Temple and Schur bounds for Cr₃V₂ as a 5-site fragment of the square lattice

Sites 1, 2, 3 are Cr³⁺ (s = 3/2); sites 4, 5 are V⁴⁺ (s = 1/2). H = Σ J Sᵢ·Sⱼ over 5 bonds (model values, cm⁻¹):
J = 100 on 4–5
J = 30 on 1–4, 2–5
J = 16 on 1–2
J = 14 on 2–3
Bound E(S), the lowest energy of total spin S, and find the ground state's spin.

Bounds are rounded outwards (lower ones down, upper ones up), and the squared elements w and the terms of Schur's sum are rounded up. Errors and differences come from the printed numbers.

With S(…) summing spins, H is H₀ = 30 S(1,5)·S₄ + 14 S(1,3,4,5)·S₂ plus V = 2 S₁·S₂ − 14 S₂·S₄ + 16 S₂·S₅ + 70 S₄·S₅. If S(1,5), S(1,4,5) and S(1,3,4,5) have spins a, b and c, H₀ has Kambe's levels ε = −15 a(a+1) + 15 b(b+1) − 7 c(c+1) + 7 S(S+1) − 37.5. Piece by piece,
  16 S₅·S(2,4) ≥ −16×(1/2)×(2 + 1) = −24
  2 S₁·S₂ ≥ −2×(3/2)×(3/2 + 1) = −7.5
  −14 S₂·S₄ ≥ −14×(3/2)×(1/2) = −10.5
  54 S₄·S₅ ≥ −54×(1/2)×(1/2 + 1) = −40.5
Pairs in several pieces get their full J: 54 + 16 = 70 on 4–5. So V ≥ −24 − 7.5 − 10.5 − 40.5 = −82.5.

By Weyl, a sector's nth level is at least its nth ε − 82.5; ρ is this bound for n = 2. Its first Kambe state has ⟨H⟩ = η ≥ E, where each bond of V adds J × projection factors × the dot product of the groups it joins. V's squared elements w to other states follow from 6j symbols, and only nonzero ones are listed. Temple gives E ≥ η − Σw/(ρ − η) if η < ρ. The Schur complement gives E ≥ L if L < ρ and Σ w/(ε − 82.5 − L) ≤ η − L.

S = 3/2, 13 multiplets: (a, b, c) = (2, 3/2, 3) at ε = −129, (2, 3/2, 2) at −87, (1, 1/2, 2) at −72, (1, 3/2, 3) at −69, …
  η = −129 + 2×(9/20)×(−6) − 14×(−1/10)×(−6) + 16×(3/20)×(−6) + 70×(1/4)×(−3/2) = −183.45, and ρ = −169.5.
  To (2, 3/2, 2) at −87: w = (9×2 + 2×14 + 3×16)²×63/8000 < 69.59
  To (1, 1/2, 2) at −72: w = (2 − 16)²×21/64 < 64.32
  To (1, 3/2, 3) at −69: w = (4×2 − 4×16 + 5×70)²×3/320 < 810.4
  To (2, 5/2, 3) at −54: w = (3×2 + 4×14 + 16)²×3/200 = 91.26
  To (1, 3/2, 2) at −27: w = (2 − 16)²×21/1600 = 2.5725
  To (2, 5/2, 2) at −12: w = (3×2 + 4×14 + 16)²×3/8000 = 2.2815
  Temple: E ≥ −183.45 − 1040.424/13.95 ≥ −258.04, worse than Weyl's −211.5.
  Schur: L = −203.72 works, as 69.59/34.22 + 64.32/49.22 + 810.4/52.22 + 91.26/67.22 + 2.5725/94.22 + 2.2815/109.22 ≤ 2.034 + 1.307 + 15.519 + 1.358 + 0.028 + 0.021 = 20.267 ≤ 20.27.

S = 1/2, 8 multiplets: (a, b, c) = (2, 3/2, 2) at ε = −108, (1, 1/2, 2) at −93, (2, 3/2, 1) at −80, (1, 1/2, 1) at −65, …
  η = −108 + 2×(9/20)×(−9/2) − 14×(−1/10)×(−9/2) + 16×(3/20)×(−9/2) + 70×(1/4)×(−3/2) = −155.4, and ρ = −175.5.
  To (1, 1/2, 2) at −93: w = (2 − 16)²×135/256 < 103.36
  To (2, 3/2, 1) at −80: w = (9×2 + 2×14 + 3×16)²×3/400 = 66.27
  To (1, 1/2, 1) at −65: w = (2 − 16)²×25/256 < 19.141
  To (1, 3/2, 2) at −48: w = (3×2 − 3×16 + 5×70)²×3/320 = 889.35
  To (2, 5/2, 2) at −33: w = (3×2 + 4×14 + 16)²×189/6400 < 179.67
  To (1, 3/2, 1) at −20: w = (2 − 16)²×1/80 = 2.45
  To (2, 5/2, 1) at −5: w = (3×2 + 4×14 + 16)²×3/6400 < 2.8519
  Temple fails, as η ≥ ρ.
  Schur: L = −186.51 works, as 103.36/11.01 + 66.27/24.01 + 19.141/39.01 + 889.35/56.01 + 179.67/71.01 + 2.45/84.01 + 2.8519/99.01 ≤ 9.3879 + 2.7601 + 0.4907 + 15.8785 + 2.5303 + 0.0292 + 0.0289 = 31.1056 ≤ 31.11.

S = 5/2, 12 multiplets: (a, b, c) = (2, 3/2, 3) at ε = −94, (2, 5/2, 4) at −75, (2, 3/2, 2) at −52, (1, 1/2, 2) at −37, …
  η = −94 + 2×(9/20)×(−7/2) − 14×(−1/10)×(−7/2) + 16×(3/20)×(−7/2) + 70×(1/4)×(−3/2) = −136.7, and ρ = −157.5.
  To (2, 5/2, 4) at −75: w = (3×2 + 4×14 + 16)²×27/896 < 183.34
  To (2, 3/2, 2) at −52: w = (9×2 + 2×14 + 3×16)²×2/125 < 141.38
  To (1, 1/2, 2) at −37: w = (2 − 16)²×2/3 < 130.67
  To (1, 3/2, 3) at −34: w = (7×2 − 7×16 + 15×70)²×1/960 < 944.07
  To (2, 5/2, 3) at −19: w = (3×2 + 4×14 + 16)²×49/9600 < 31.054
  To (1, 3/2, 2) at 8: w = (2 − 16)²×2/75 < 5.2267
  To (2, 5/2, 2) at 23: w = (3×2 + 4×14 + 16)²×2/2625 < 4.6355
  Temple fails, as η ≥ ρ.
  Schur: L = −172.5 works, as 183.34/15 + 141.38/38 + 130.67/53 + 944.07/56 + 31.054/71 + 5.2267/98 + 4.6355/113 ≤ 12.2227 + 3.7206 + 2.4655 + 16.8584 + 0.4374 + 0.0534 + 0.0411 = 35.7991 ≤ 35.8.

Diagonalization certifies −191.8960 ≤ E(3/2) ≤ −191.8959. Errors from that upper end, relative to η − E ≈ −183.45 + 191.8959 = 8.4459, with Schur and Ritz keeping the lowest Kambe states exactly:
  Weyl: ≥ −211.5 (232%)
  Temple: ≥ −258.04 (783%)
  1 state: ≥ −203.72 (140%), ≤ −183.45 (100%)
  2 states: ≥ −202.45 (125%), ≤ −184.66 (86%)
  3 states: ≥ −202.27 (123%), ≤ −185.04 (81%)
  5 states: ≥ −192.95 (12%), ≤ −191.25 (7.6%)
  9 states: ≥ −191.932 (0.43%), ≤ −191.860 (0.43%)
  12 states: ≥ −191.8965 (<0.01%), ≤ −191.8952 (<0.01%)
Second-order perturbation theory, −183.45 − 69.59/42 − 64.32/57 − 810.4/60 − 91.26/75 − 2.5725/102 − 2.2815/117 ≈ −201.00, is too low by 108% of η − E.

For other spins Weyl gives E(7/2) ≥ −127.5 from (2, 3/2, 3), E(9/2) ≥ −64.5 from (2, 3/2, 3), E(11/2) ≥ 31.5 from (2, 5/2, 4). So S = 3/2 is lowest, by between −186.51 + 191.8959 = 5.3859 and −155.4 + 191.896 = 36.496 cm⁻¹.